A local average in the two-species Widom–Rowlinson gas on the CdSO₄ net

The infinite CdSO₄ net has sites A and B in each cell (x,y,z). The bonds are A–A(0,1,0), A–B, A–B(0,0,−1), B–B(1,0,0) and their translates, where a bare letter means cell 0. Each site is empty (0, with n = 0) or holds a particle a or b (n = 1). cᵢⱼ is 1 for two particles of different species and otherwise 0. The Boltzmann weight has a factor (1 − cᵢⱼ) for each bond and (1/2)^nᵢ for each site. Bound ⟨nᵢ⟩ on site A, averaged over the lattice's symmetries, in any periodic Gibbs state.

Bounds are rounded outwards (lower ones down, upper ones up), and the gaps between them come from the printed numbers.

Averaging over lattice symmetries and permuting the species keeps a state Gibbs. In a Gibbs state any finite set of free sites has Boltzmann probabilities given its boundary (the Dobrushin–Lanford–Ruelle equations), but the boundary's distribution is unknown. So any quantity's average lies between its least and greatest conditional mean, and terms that average to zero by symmetry may be added to it first. The tables give these conditional means, with one boundary state for each distinct row of means, and in each ⟨X⟩ is the wanted average. Boundary states that break an exclusion, or leave the free sites no allowed state, cannot occur and are left out.

Let site 0 = A be free, with the boundary 1 = A(0,1,0), 2 = A(0,−1,0), 3 = B, 4 = B(0,0,−1). Take X = n₀ and Y = (n₁ + n₂ + n₃ + n₄)/4. By symmetry ⟨X⟩ = ⟨Y⟩.
boundary | odds 0:a:b | X | Y | X − (1/2)(X − Y) | X − (1/7)(X − Y)
0000 | 2:1:1 | 1/2 | 0 | 1/4 | 3/7
000a | 2:1:0 | 1/3 | 1/4 | 0.292 | 0.321
00aa | 2:1:0 | 1/3 | 1/2 | 0.417 | 0.357
00ab | 1:0:0 | 0 | 1/2 | 1/4 | 0.071
0aaa | 2:1:0 | 1/3 | 3/4 | 0.542 | 0.393
0aab | 1:0:0 | 0 | 3/4 | 0.375 | 0.107
aaaa | 2:1:0 | 1/3 | 1 | 0.667 | 3/7
aaab | 1:0:0 | 0 | 1 | 0.500 | 0.143
X − (1/2)(X − Y) is least at 0000 and 00ab, so ⟨X⟩ ≥ 1/4. X − (1/7)(X − Y) is greatest at 0000 and aaaa, so ⟨X⟩ ≤ 3/7.

Let sites 0 = B(0,0,−1) and 1 = A be free, with the boundary 2 = A(0,0,−1), 3 = B(1,0,−1), 4 = B(−1,0,−1), 5 = A(0,1,0), 6 = A(0,−1,0), 7 = B. Take X = (n₀ + n₁)/2 and Y = (n₂ + n₃ + n₄ + n₅ + n₆ + n₇)/6. By symmetry ⟨X⟩ = ⟨Y⟩.
boundary | odds 00:0a:0b:a0:aa:b0:bb | X | Y | X − (9/23)(X − Y) | X − (2/23)(X − Y)
000000 | 4:2:2:2:1:2:1 | 3/7 | 0 | 6/23 | 9/23
00000a | 4:2:0:2:1:2:0 | 4/11 | 1/6 | 0.287 | 0.347
0000aa | 4:2:0:2:1:2:0 | 4/11 | 1/3 | 0.352 | 0.361
0000ab | 2:0:0:1:0:1:0 | 1/4 | 1/3 | 0.283 | 0.257
000aaa | 4:2:0:2:1:2:0 | 4/11 | 1/2 | 0.417 | 0.375
000aab | 2:0:0:1:0:1:0 | 1/4 | 1/2 | 0.348 | 0.272
00a00a | 4:2:0:2:1:0:0 | 1/3 | 1/3 | 0.333 | 0.333
00a0aa | 4:2:0:2:1:0:0 | 1/3 | 1/2 | 0.399 | 0.348
00a0ab | 2:0:0:1:0:0:0 | 1/6 | 1/2 | 0.297 | 0.196
00aaaa | 4:2:0:2:1:0:0 | 1/3 | 2/3 | 0.464 | 0.362
00aaab | 2:0:0:1:0:0:0 | 1/6 | 2/3 | 0.362 | 0.210
00abbb | 2:0:1:1:0:0:0 | 1/4 | 2/3 | 0.413 | 0.286
0aaaaa | 4:2:0:2:1:0:0 | 1/3 | 5/6 | 0.529 | 0.377
0aaaab | 2:0:0:1:0:0:0 | 1/6 | 5/6 | 0.428 | 0.225
0aabbb | 2:0:1:1:0:0:0 | 1/4 | 5/6 | 0.478 | 0.301
0ab0ab | 1:0:0:0:0:0:0 | 0 | 2/3 | 6/23 | 0.058
0abaab | 1:0:0:0:0:0:0 | 0 | 5/6 | 0.326 | 0.072
aaaaaa | 4:2:0:2:1:0:0 | 1/3 | 1 | 0.594 | 9/23
aaaaab | 2:0:0:1:0:0:0 | 1/6 | 1 | 0.493 | 0.239
aaabbb | 2:0:1:1:0:0:0 | 1/4 | 1 | 0.543 | 0.315
aabaab | 1:0:0:0:0:0:0 | 0 | 1 | 0.391 | 0.087
X − (9/23)(X − Y) is least at 000000 and 0ab0ab, so ⟨X⟩ ≥ 6/23. X − (2/23)(X − Y) is greatest at 000000 and aaaaaa, so ⟨X⟩ ≤ 9/23.

Using every such identity gives a linear program for the boundary states' probabilities. Each row below adds one set of free sites, which replaces any that it contains. Gaps are relative to |⟨nᵢ⟩|, which is 0.314 at the Monte Carlo estimate.
region added | unknowns | ⟨nᵢ⟩ ≥ | ⟨nᵢ⟩ ≤ | gap | time
each single site | 20 | 0.250 | 0.429 | 57% | 0.02 s
B(0,0,−1), A | 91 | 0.266 | 0.370 | 33% | 0.03 s
A, A(0,1,0) | 207 | 0.272 | 0.357 | 27% | 0.08 s
A, B, A(0,0,1) | 780 | 0.280 | 0.348 | 22% | 0.7 s
A, A(0,1,0), A(0,2,0) | 1,572 | 0.288 | 0.348 | 19% | 2 s

In row 3, the range is [0.000, 0.429] from one region and its own symmetries alone, [0.260, 0.392] with identities between single sites and [0.272, 0.361] with those between pairs. The largest shifts, in total variation, that each neighbour alone can cause in a site's distribution sum to as much as 4×1/3 ≈ 1.33, so Dobrushin's criterion does not apply. With the weight (1/2)^(nᵢ) changed to w^(nᵢ), row 3 gives [0.189, 0.209] at w = 1/5, [0.237, 0.284] at w = 1/3, [0.295, 0.417] at w = 2/3 and [0.308, 0.457] at w = 4/5.